Energy bounds for the spin-1 XX chain with silver-mean bonds

An infinite chain has spins Sₙ of length 1 (ħ = 1). A bond of type A adds SˣₙSˣₙ₊₁ + SʸₙSʸₙ₊₁ to H, and one of type B adds 0.75 (SˣₙSˣₙ₊₁ + SʸₙSʸₙ₊₁). The letters are those of the infinite word that A → AAB, B → A generates. Bound the ground-state energy per site, e.

Bounds are rounded outwards (lower ones down, upper ones up). Gaps come from the printed bounds.

The word begins AABAABAAABAABAAABAABAABA. The letter counts transform by [[2, 1], [1, 0]], with leading eigenvalue 1 + √2, so A and B have frequencies √2/2 and (2 − √2)/2. Counting longer words in the substituted ones gives theirs likewise. Share each term equally among the windows of three spins that hold it. H is the sum of the windows' operators, so e is at least the mean of their lowest levels.

bonds | frequency | operator | lowest level
AA | −1 + √2 | 0.5 (Sˣ₁Sˣ₂ + Sʸ₁Sʸ₂) + 0.5 (Sˣ₂Sˣ₃ + Sʸ₂Sʸ₃) | −√6/2 ≈ −1.2247
AB | (2 − √2)/2 | 0.5 (Sˣ₁Sˣ₂ + Sʸ₁Sʸ₂) + 0.375 (Sˣ₂Sˣ₃ + Sʸ₂Sʸ₃) | −1.0729
BA | (2 − √2)/2 | 0.375 (Sˣ₁Sˣ₂ + Sʸ₁Sʸ₂) + 0.5 (Sˣ₂Sˣ₃ + Sʸ₂Sʸ₃) | −1.0729

So e ≥ −1.1358.

On four spins equal shares give −1.1056. Shares may depend on the word, if they still add up along the chain. These optimized and rounded ones do better:

bonds | frequency | operator | lowest level
AAA | (−4 + 3√2)/2 | 0.3 (Sˣ₁Sˣ₂ + Sʸ₁Sʸ₂) + 0.4 (Sˣ₂Sˣ₃ + Sʸ₂Sʸ₃) + 0.3 (Sˣ₃Sˣ₄ + Sʸ₃Sʸ₄) | −1.1816
AAB | (2 − √2)/2 | 0.3 (Sˣ₁Sˣ₂ + Sʸ₁Sʸ₂) + 0.6 (Sˣ₂Sˣ₃ + Sʸ₂Sʸ₃) + 0.25 (Sˣ₃Sˣ₄ + Sʸ₃Sʸ₄) | −1.3533
ABA | (2 − √2)/2 | 0.1 (Sˣ₁Sˣ₂ + Sʸ₁Sʸ₂) + 0.2 (Sˣ₂Sˣ₃ + Sʸ₂Sʸ₃) + 0.1 (Sˣ₃Sˣ₄ + Sʸ₃Sʸ₄) | −0.4706
BAA | (2 − √2)/2 | 0.3 (Sˣ₁Sˣ₂ + Sʸ₁Sʸ₂) + 0.6 (Sˣ₂Sˣ₃ + Sʸ₂Sʸ₃) + 0.3 (Sˣ₃Sˣ₄ + Sʸ₃Sʸ₄) | −1.4117

So e ≥ −1.0911.

On five spins equal shares give −1.0859. These optimized and rounded ones do better:

bonds | frequency | operator | lowest level
AAAB | (−4 + 3√2)/2 | 0.2 (Sˣ₁Sˣ₂ + Sʸ₁Sʸ₂) + 0.45 (Sˣ₂Sˣ₃ + Sʸ₂Sʸ₃) + 0.55 (Sˣ₃Sˣ₄ + Sʸ₃Sʸ₄) + 0.2 (Sˣ₄Sˣ₅ + Sʸ₄Sʸ₅) | −1.61665
AABA | (2 − √2)/2 | 0.05 (Sˣ₁Sˣ₂ + Sʸ₁Sʸ₂) + 0.2 (Sˣ₂Sˣ₃ + Sʸ₂Sʸ₃) + 0.2 (Sˣ₃Sˣ₄ + Sʸ₃Sʸ₄) + 0.05 (Sˣ₄Sˣ₅ + Sʸ₄Sʸ₅) | −0.57805
ABAA | (2 − √2)/2 | 0.05 (Sˣ₁Sˣ₂ + Sʸ₁Sʸ₂) + 0.15 (Sˣ₂Sˣ₃ + Sʸ₂Sʸ₃) + 0.2 (Sˣ₃Sˣ₄ + Sʸ₃Sʸ₄) + 0.05 (Sˣ₄Sˣ₅ + Sʸ₄Sʸ₅) | −0.52053
BAAA | (−4 + 3√2)/2 | 0.2 (Sˣ₁Sˣ₂ + Sʸ₁Sʸ₂) + 0.55 (Sˣ₂Sˣ₃ + Sʸ₂Sʸ₃) + 0.45 (Sˣ₃Sˣ₄ + Sʸ₃Sʸ₄) + 0.2 (Sˣ₄Sˣ₅ + Sʸ₄Sʸ₅) | −1.61665
BAAB | 3 − 2√2 | 0.2 (Sˣ₁Sˣ₂ + Sʸ₁Sʸ₂) + 0.7 (Sˣ₂Sˣ₃ + Sʸ₂Sʸ₃) + 0.7 (Sˣ₃Sˣ₄ + Sʸ₃Sʸ₄) + 0.2 (Sˣ₄Sˣ₅ + Sʸ₄Sʸ₅) | −2.07891

So e ≥ −1.0708.

From above, cut the chain into blocks in symmetrized ground states, so that cut bonds average to zero. For example, open blocks have ground energies −1.414 for A, −1.061 for B, −3.575 for AAA, −3.263 for AAB and −3.318 for ABA. Optimized cuts give e ≤ −0.656 for blocks of up to 2 spins, −0.853 for 4, −0.906 for 6, −0.943 for 8 and −0.963 for 10. With up to six, the main blocks are AAABA (30% of the spins), AABAA (30%) and BAAA (15%). After 8 substitutions A and B become blocks of 1393 and 577 spins that tile the chain with the frequencies of A and B. On them, matrix-product states of bond dimension 16 have energies of at most −1441.91 and −596.99, so the mean energy over the mean length gives e ≤ −1.035.

In the optimized lower bounds below, each window may pass to the next any operator on their common spins, which can beat the shares printed above. A gap is the distance to −1.035, as a fraction of |e| ≈ 1.035.

spins | words | equal shares | gap | optimized | gap | time
3 | 3 | −1.1358 | 9.7% | −1.127 | 8.9% | 0.3 s
4 | 4 | −1.1056 | 6.8% | −1.088 | 5.1% | 0.6 s
5 | 5 | −1.0859 | 4.9% | −1.068 | 3.2% | 6 s

Hence −1.068 ≤ e ≤ −1.035. The lower bound comes from the optimized windows of five spins in this table, by a separate certificate that is not printed.